Temple's inequality for a quartic single well

(a) A particle on the line has H = −d²/dx² + V with V = x⁴ + x²/2 − 4x (ħ²/2m = 1). E₀ is its lowest energy. Enclose E₀ from the mean and variance of H in simple states, with a proved bound on the next level.
(b) As in (a), with V = 2x⁴ + x²/2 − 4x.

Bounds are rounded outwards (lower ones down, upper ones up), and ρ is rounded down. Gaps and percentages come from the rounded numbers as printed.

(a) Let E₁ be the next level. The harmonic potential V₀ = 25x²/9 − 100x/27 has levels eₙ = (5/3)(2n + 1) − 100/81. Since
  V − V₀ + 5/3 = x⁴ − 41x²/18 − 8x/27 + 5/3 = (x² − 5/4)² + (2/9)(x − 2/3)² + 7/1296 ≥ 0
min–max gives E₁ ≥ 305/81 − 5/3 = 170/81.

If E₁ ≥ ρ, then (H − E₀)(H − ρ) ≥ 0, so a state of mean energy η < ρ and variance σ² gives Temple's bounds η − σ²/(ρ − η) ≤ E₀ ≤ η. Take ρ = 25/12.

For ψ = (1 − x/3)φ with φ = e^(−(x − 1)²), Hψ = (−x⁵/3 + x⁴ + 7x³/6 − 29x²/6 + 10x/3 − 2/3)φ. Averaging over the normalized φ², x is Gaussian with mean 1 and variance 1/4, so ⟨x⟩ = 1, ⟨x²⟩ = 5/4, ⟨x³⟩ = 7/4, ⟨x⁴⟩ = 43/16, ⟨x⁵⟩ = 71/16, ⟨x⁶⟩ = 499/64, ⟨x⁷⟩ = 925/64, ⟨x⁸⟩ = 7193/256, ⟨x⁹⟩ = 14593/256 and ⟨x¹⁰⟩ = 123109/1024. Then
  ‖ψ‖² = ⟨x²/9 − 2x/3 + 1⟩ = 5/36 − 2/3 + 1 = 17/36
  (ψ, Hψ) = ⟨x⁶/9 − 2x⁵/3 + 11x⁴/18 + 25x³/9 − 107x²/18 + 32x/9 − 2/3⟩ = 499/576 − 71/24 + 473/288 + 175/36 − 535/72 + 32/9 − 2/3 = −25/192
  ‖Hψ‖² = ⟨x¹⁰/9 − 2x⁹/3 + 2x⁸/9 + 50x⁷/9 − 379x⁶/36 − 25x⁵/6 + 1073x⁴/36 − 304x³/9 + 158x²/9 − 40x/9 + 4/9⟩ = 123109/9216 − 14593/384 + 7193/1152 + 23125/288 − 189121/2304 − 1775/96 + 46139/576 − 532/9 + 395/18 − 40/9 + 4/9 = 2369/9216
so η = (−25/192)/(17/36) = −75/272 and σ² = (2369/9216)/(17/36) − (75/272)² = 4331/9248. Thus E₀ ≥ −75/272 − (4331/9248)/(25/12 + 75/272) > −0.475.

So −0.475 ≤ E₀ ≤ −0.275, a gap of 9.0% of the zero-point energy (2.22). Numerically (uncertified) E₀ ≈ −0.3189. On the same scale the lower bound misses it by 7.0%, and the upper by 2.0%. With the numerical E₁ ≈ 3.671 for ρ, this state would give about −0.3944 (uncertified).

(b) The harmonic potential V₀ = 4x² − 4x has levels eₙ = 2(2n + 1) − 1. Since
  V − V₀ + 49/32 = 2x⁴ − 7x²/2 + 49/32 = 2(x² − 7/8)² ≥ 0
min–max gives E₁ ≥ 5 − 49/32 = 111/32.

Take ρ = 17/5.

For ψ = φ = e^(−5(x − 1/2)²/4), Hψ = (2x⁴ − 23x²/4 + 9x/4 + 15/16)φ. Averaging over the normalized φ², x is Gaussian with mean 1/2 and variance 1/5, so ⟨x⟩ = 1/2, ⟨x²⟩ = 9/20, ⟨x³⟩ = 17/40, ⟨x⁴⟩ = 193/400, ⟨x⁵⟩ = 93/160, ⟨x⁶⟩ = 1237/1600 and ⟨x⁸⟩ = 51981/32000. Then
  (ψ, Hψ) = ⟨2x⁴ − 23x²/4 + 9x/4 + 15/16⟩ = 193/200 − 207/80 + 9/8 + 15/16 = 11/25
  ‖Hψ‖² = ⟨4x⁸ − 23x⁶ + 9x⁵ + 589x⁴/16 − 207x³/8 − 183x²/32 + 135x/32 + 225/256⟩ = 51981/8000 − 28451/1600 + 837/160 + 113677/6400 − 3519/320 − 1647/640 + 135/64 + 225/256 = 1127/1000
so η = 11/25 and σ² = 1127/1000 − (11/25)² = 4667/5000. Thus E₀ ≥ 11/25 − (4667/5000)/(17/5 − 11/25) = 369/2960 > 0.12.

So 0.12 ≤ E₀ ≤ 0.44, a gap of 13% of the zero-point energy (2.47). Numerically (uncertified) E₀ ≈ 0.386. On the same scale the lower bound misses it by 11%, and the upper by 2.2%. With the numerical E₁ ≈ 4.834 for ρ, this state would give about 0.228 (uncertified).